Onsager's bound for 80 line charges in an anisotropic harmonic trap

80 classical line charges (or point vortices) move in a plane: 50 of kind A (charge q = 1) and 30 of kind B (charge q = 3). A pair at distance r has the energy −qq′ ln r, and the trap gives each particle q(x² + 9y²)/2. Enclose the lowest energy E₀.

Bounds are rounded outwards (lower ones down, upper ones up). Gaps come from the printed bounds.

Onsager's idea is to smear each charge over a disc of radius a. By Newton's theorem that can only lower the repulsions, and it adds the self-energy q²(1/8 − ½ ln a). The result is a charged fluid, whose energy is convex in its density, so it can't lie below the fluid's equilibrium.

The fluid. A uniform ellipse with charge Q = 140 and semi-axes X, Y has the inner field 2Q(x/X, y/Y)/(X + Y). To cancel the trap it needs X(X + Y) = 280 and Y(X + Y) = 280/9. So (X + Y)² = 2800/9, X = 15.8745 and Y = 1.7638. Its energy is Q²[3/8 − ½ ln((X + Y)/2)] = 19600[3/8 − ¼ ln(700/9)] = −13983.893.

Smearing also raises a particle's trap energy by (5/4)qa². The two costs are least at a² = (1/5)q, when the disc has the fluid's density, and then total q²(3/8 − ½ ln a). The table uses the unrounded a.
kind | a | cost each | cost in all
A | 0.4472 | 0.77736 | 38.868
B | 0.7746 | 4.52436 | 135.731
Subtracting 174.599 gives E₀ ≥ −14158.50.

The best of 300 numerical descents gives −14158.50 ≤ E₀ ≤ −14156.83. Smearing adds 16.00 to each of its second moments Σqx², which the table compares with the fluid's.
axis | fluid's edge | farthest particle | fluid's moment | crystal's | smeared crystal's
x | 15.87 | 14.83 | 8820 | 8800 | 8816
y | 1.76 | 1.43 | 108.9 | 93.36 | 109.4

Overlapping discs account for 10.3% of the gap (uncertified, from unrounded values): 51 AA pairs within 0.89, the closest at 0.74 (1.2%); 56 AB pairs within 1.22, the closest at 1.01 (3.4%) and 32 BB pairs within 1.55, the closest at 1.26 (5.7%). The rest is the smeared crystal's energy above the fluid's. Relative to Σq² = 320, the gap is 0.52%. Other shapes, each at its best size, do no better:
smearing | lower bound | gap
hollow rings | −14174.0 | 5.4%
Gaussian clouds | −14164.67 | 2.5%
discs of one radius, 0.676 | −14166.52 | 3.0%